The saturation field of the Kondo lattice model on the square lattice

Spin-½ electrons move on an infinite two-dimensional lattice. Each site i also has a localized spin ½, labelled i′. The bond vectors, in the lattice basis, are (1,0), (0,1). Each site has four bonds.

  H = −Σ_bonds t T_ij + Σ_sites J_K S_i·S_i′,

with T_ij = Σ_σ (c†_iσ c_jσ + h.c.), n_i = n_i↑ + n_i↓ and S_i the spin at i. Here t = 1 and J_K = −4. There is n = 1 electron per site. A field adds −ω times the total Sᶻ. What is the least ω = ω_c at which the state with all spins up is a ground state?

Bounds are rounded outwards (lower ones down, upper ones up), and Lanczos's values of Δ up. Percentages come from the printed bounds.

A lower bound on ω_c. The polarized state cannot hop, and is an eigenstate of H with energy −1 per site. If one flipped spin changes H by Δ, a dilute gas of them wins for ω < −Δ. Apply 3 S⁻_i + S⁻_i′, summed over the cells R with phase exp(ik·R) at k = (π, π). Lanczos's recursion from this state has the diagonal elements 0.8, 818/265, ≈1.0055, ≈2.9096, ≈1.1703 and squared couplings 16.96, 52540/2809, ≈15.717, ≈16.701. Numbers marked ≈ are rounded from exact fractions, which the later steps use. Two vectors give Δ = 103/53 − √(91809/70225 + 16.96) ≤ −2.3306, and further ones −4.0744, −4.8336 and −5.2317.
A larger basis has every configuration, up to translation, that H reaches in a few steps from a flip within one site. With 146 of them, the lowest Δ is about 0.000 at k = (0, 0), −1.107 at (0, π/2), −2.110 at (0, π), −1.921 at (π/3, π/3), −4.736 at (2π/3, 2π/3), −4.641 at (π, π/2) and −5.773 at (π, π). At k = (π, π) the proved bounds are:
steps | configurations | ω_c is at least
1 | 6 | 2.4721
2 | 14 | 4.1553
3 | 26 | 4.9068
4 | 42 | 5.2839
6 | 86 | 5.6274
9 | 182 | 5.8156
12 | 314 | 5.8905
The flip can also fall apart. A hole at k = (π, π) changes H by at most −3.0000, and a distant down electron at k = (0, 0) by at most −3.0000, so ω_c ≥ 6, which is better.

An upper bound. Spread the terms of one cell of H − ωSᶻ over equivalent places in a cluster operator h. The whole is then a positive sum of symmetric copies of h, so if all spins up is lowest in each, it is an exact ground state. The table has the least ω for which this was proved, with each type of term's total shared equally and with the shares optimized. Sites are named by position, so 10 is the site at (1,0).
row | sites | bonds | equal weights | optimized | excess over 6 | seconds
(a) | 00 01 | 1 | 6.247 | 6.247 | 4.1% | <0.1
(b) | 00 01 10 | 2 | 6.663 | 6.168 | 2.8% | 0.2
(c) | 00 01 10 11 | 4 | 6.128 | 6.128 | 2.1% | 0.4
(d) | 00 01 02 11 | 3 | 7.384 | 6.128 | 2.1% | 0.7

Row (a), with sites numbered from 1 as listed, has bonds 12. At ω = 6.25, take
  h = −2 T_12 − 4(S_1·S_1′ + S_2·S_2′)/2 − 6.25(Sᶻ_1 + Sᶻ_2)/2 − 6.25(Sᶻ_1′ + Sᶻ_2′)/2.
All spins up has −7.25. With Sᶻ lower by ½, 1, 3/2, … the lowest levels exceed that by about 0.06, 0.002, 3.19, 3.00, 6.31, 6.25, 9.44, 12.50. So ω_c ≤ 6.25. The table's 6.247 has a separate certificate, not shown, with less rounded coefficients.

Row (b) has bonds 12 13. At ω = 6.17, take
  h = −2(T_12 + T_13)/2 − 2.603 S_1·S_1′ − 1.397(S_2·S_2′ + S_3·S_3′)/2 − 2.86 Sᶻ_1 − 3.31(Sᶻ_2 + Sᶻ_3)/2 − 4.009 Sᶻ_1′ − 2.161(Sᶻ_2′ + Sᶻ_3′)/2.
All spins up has −7.17. The levels exceed that by about 0.03, 0.0008, 0.92, 1.12, 1.97, 2.29, 3.05, 3.71, 6.51, 7.77, 10.21, 12.34. So ω_c ≤ 6.17. The table's 6.168 has a separate certificate.

Row (c) has bonds 12 13 24 34. At ω = 6.13, take
  h = −2(T_12 + T_13 + T_24 + T_34)/4 − 4(S_1·S_1′ + S_2·S_2′ + S_3·S_3′ + S_4·S_4′)/4 − 6.13(Sᶻ_1 + Sᶻ_2 + Sᶻ_3 + Sᶻ_4)/4 − 6.13(Sᶻ_1′ + Sᶻ_2′ + Sᶻ_3′ + Sᶻ_4′)/4.
All spins up has −7.13. The levels exceed that by about 0.02, 0.0005, 0.96, 1.50, 2.44, 3.02, 3.98, 4.54, 5.51, 6.08, 7.04, 7.63, 8.62, 9.20, 10.74, 12.26. So ω_c ≤ 6.13. The table's 6.128 has a separate certificate.

Result: 6 ≤ ω_c ≤ 6.128. So no larger complex can lie more than 0.128 per flip below the best of the trial states. The upper bound comes from the separate certificate for row (c).